Certified correlations of a spin-½ Heisenberg strip with two sites, one pentagon and one hexagon per cell

Each cell n ∈ ℤ has spins aₙ and bₙ of length ½ (ħ = 1), and

H = Σₙ [aₙ·aₙ₊₁ + aₙ·bₙ₊₁ + bₙ·aₙ₊₂].

Bound the mean of O = aₙ·bₙ, averaged over n, in every ground state, and then other correlations.

Bounds are rounded outwards (lower ones down, upper ones up). Widths come from the printed bounds.

The spectrum of O runs from −0.75 to 0.25. A matrix-product state of bond dimension χ = 48 has energy at most U = −0.9926 per cell. A ground state of H is a trial state for H + tΣₙO, so if that operator's energy is at least L(t), then t⟨O⟩ ≥ L(t) − U.

For t = 1, that operator is the sum of the translates of

K = 0.48 a₂·a₃ + 0.52 a₃·a₄ + 0.22 a₂·b₃ + 0.78 a₃·b₄ + 0.94 b₁·a₃ + 0.06 b₂·a₄ + 0.02 a₂·b₂ + 0.7 a₃·b₃ + 0.28 a₄·b₄.

The sectors of K begin at −1.137 for total spin ½, −1.142 for 3/2, −1.079 for 5/2 and 1 for 7/2. So ⟨O⟩ ≥ (−1.142 + 0.9926)/1 ≥ −0.150.

Averaged over translations, any state's density matrix on the consecutive sites a₁, b₁, a₂, b₂, a₃, b₃, a₄, b₄, a₅, b₅ (written a₁…b₅) has equal marginals on its first and last eight spins. Minimizing the energy over all such matrices, at round values of t picked with hindsight from the optimization below, gives:

t | L(t) | ⟨O⟩
−5 | −1.993 | ≤ 0.201
−2 | −1.368 | ≤ 0.188
−1 | −1.203 | ≤ 0.211
0.5 | −1.041 | ≥ −0.097
1 | −1.085 | ≥ −0.093
2 | −1.569 | ≥ −0.289

With t optimized for each side, and shown rounded, the interval closes as follows. Each row rests on separate certificates, which are not printed. Widths are fractions of the operator's spectral range.

best cluster tried of each length, by L(0) | L(0) | best t (lower, upper) | ⟨O⟩ | width | time
a₁…a₃ | −1.546 | 1.77, −15.4 | −0.334 to 0.243 | 58% | 0.04 s
a₁…b₃ | −1.546 | 1.82, −15.4 | −0.333 to 0.243 | 58% | 0.06 s
b₁…b₄ | −1.099 | 0.82, −2.828 | −0.095 to 0.205 | 30% | 0.08 s
a₁…b₄ | −1.092 | 0.83, −2.5 | −0.087 to 0.192 | 28% | 0.1 s
b₁…b₅ | −1.083 | 0.78, −2.27 | −0.076 to 0.188 | 26% | 0.2 s
a₁…b₅ | −1.081 | 0.72, −2.2 | −0.055 to 0.188 | 24% | 1 s

Without any U, a₁…b₅ allows −0.75 to 0.25; with U = −0.62499 (χ = 1), −0.407 to 0.25; with U = −0.749 (χ = 2), −0.317 to 0.243; with U = −0.898 (χ = 4), −0.184 to 0.219; with U = −0.968 (χ = 8), −0.089 to 0.198.

The same method bounds other means. The last two columns, from the density matrix that gives L(0) and from the trial state, are uncertified.

operator | spectral range | proved on a₁…b₅ | width | at L(0) | trial state
aₙ·aₙ₊₁ | 1 | −0.310 to 0.008 | 32% | −0.145 | −0.185
aₙ·bₙ₊₁ | 1 | −0.673 to −0.184 | 49% | −0.468 | −0.349
bₙ·aₙ₊₂ | 1 | −0.673 to −0.182 | 49% | −0.468 | −0.458
aₙ·bₙ | 1 | −0.055 to 0.188 | 24% | 0.095 | 0.077
bₙ·aₙ₊₁ | 1 | −0.065 to 0.188 | 25% | 0.095 | 0.103
bₙ·bₙ₊₁ | 1 | −0.309 to 0.039 | 35% | −0.111 | −0.132
aₙ·aₙ₊₂ | 1 | −0.193 to 0.081 | 27% | −0.069 | −0.037
bₙ·bₙ₊₂ | 1 | −0.231 to 0.084 | 32% | −0.111 | −0.068
aₙ·bₙ₊₂ | 1 | −0.053 to 0.248 | 30% | 0.095 | 0.116

The signs of ⟨aₙ·aₙ₊₁⟩, ⟨aₙ·bₙ⟩, ⟨bₙ·aₙ₊₁⟩, ⟨bₙ·bₙ₊₁⟩, ⟨aₙ·aₙ₊₂⟩, ⟨bₙ·bₙ₊₂⟩ and ⟨aₙ·bₙ₊₂⟩ stay open.